Temple and Schur bounds for Mn₄ as a cubane

Sites 1, 4 are Mn³⁺ (s = 2); sites 2, 3 are Mn⁴⁺ (s = 3/2). H = Σ J Sᵢ·Sⱼ over 6 bonds (model values, cm⁻¹):
J = 22 on 2–4
J = 20 on 1–2, 2–3, 3–4
J = 16 on 1–3
J = 4 on 1–4
Bound E(S), the lowest energy of total spin S, and find the ground state's spin.

Bounds are rounded outwards (lower ones down, upper ones up), and the squared elements w and the terms of Schur's sum are rounded up. Errors and differences come from the printed numbers.

With S(…) summing spins, H is H₀ = 4 S₁·S₄ + 16 S(1,4)·S₃ + 20 S(1,3,4)·S₂ plus V = 2 S₂·S₄ + 4 S₃·S₄. If S(1,4) and S(1,3,4) have spins a and b, H₀ has Kambe's levels ε = −6 a(a+1) − 2 b(b+1) + 10 S(S+1) − 91.5. Piece by piece,
  2 S₄·S(2,3) ≥ −2×2×(3 + 1) = −16
  2 S₃·S₄ ≥ −2×(3/2)×(2 + 1) = −9
Pairs in several pieces get their full J: 2×2 = 4 on 3–4. So V ≥ −16 − 9 = −25.

By Weyl, a sector's nth level is at least its nth ε − 25; ρ is this bound for n = 2. Its first Kambe state has ⟨H⟩ = η ≥ E, where each bond of V adds J × projection factors × the dot product of the groups it joins. V's squared elements w to other states follow from 6j symbols, and only nonzero ones are listed. Temple gives E ≥ η − Σw/(ρ − η) if η < ρ. The Schur complement gives E ≥ L if L < ρ and Σ w/(ε − 25 − L) ≤ η − L.

S = 1, 10 multiplets: (a, b) = (4, 5/2) at ε = −209, (3, 5/2) at −161, (3, 3/2) at −151, (2, 5/2) at −125, …
  η = −209 + 2×(5/7)×(−21/4) + 4×(1/2)×(−15/2) = −231.5, and ρ = −186.
  To (3, 5/2) at −161: w = (3×2 − 5×4)²×27/560 = 9.45
  To (3, 3/2) at −151: w = 2²×27/35 < 3.086
  Temple: E ≥ −231.5 − 12.536/45.5 ≥ −231.776.
  Schur: L = −231.762 works, as 9.45/45.762 + 3.086/55.762 ≤ 0.2066 + 0.0554 = 0.262 ≤ 0.262.

S = 2, 13 multiplets: (a, b) = (4, 7/2) at ε = −183, (4, 5/2) at −169, (3, 7/2) at −135, (3, 5/2) at −121, …
  η = −183 + 2×(32/63)×(−27/4) + 4×(1/2)×(−4) = −1385/7, between −197.8572 and −197.8571, and ρ = −194.
  To (4, 5/2) at −169: w = 2²×45/98 < 1.837
  To (3, 7/2) at −135: w = (3×2 − 7×4)²×15/343 < 21.17
  To (3, 5/2) at −121: w = 2²×675/686 < 3.936
  Temple: E ≥ −197.8572 − 26.943/3.8571 ≥ −204.843.
  Schur: L = −198.855 works, as 1.837/4.855 + 21.17/38.855 + 3.936/52.855 ≤ 0.3784 + 0.5449 + 0.0745 = 0.9978 ≤ 0.9978.

Diagonalization certifies −231.713958 ≤ E(1) ≤ −231.713957. Errors from that upper end, relative to η − E ≈ −231.5 + 231.713957 = 0.213957, with Schur and Ritz keeping the lowest Kambe states exactly:
  Weyl: ≥ −234 (1068%)
  Temple: ≥ −231.776 (29%)
  1 state: ≥ −231.762 (22%), ≤ −231.5 (100%)
  2 states: ≥ −231.7218 (3.7%), ≤ −231.661 (25%)
  3 states: ≥ −231.71421 (0.12%), ≤ −231.7127 (0.59%)
  5 states: ≥ −231.713967 (<0.01%), ≤ −231.713890 (0.031%)
Second-order perturbation theory, −231.5 − 9.45/48 − 3.086/58 ≈ −231.750, is too low by 17% of η − E.

For other spins Weyl gives E(0) ≥ −196 from (3, 3/2), E(3) ≥ −166 from (4, 9/2), E(4) ≥ −108 from (4, 11/2), and no less for the rest. So S = 1 is lowest, by between −198.855 + 231.713957 = 32.858957 and −197.8571 + 231.713958 = 33.856858 cm⁻¹.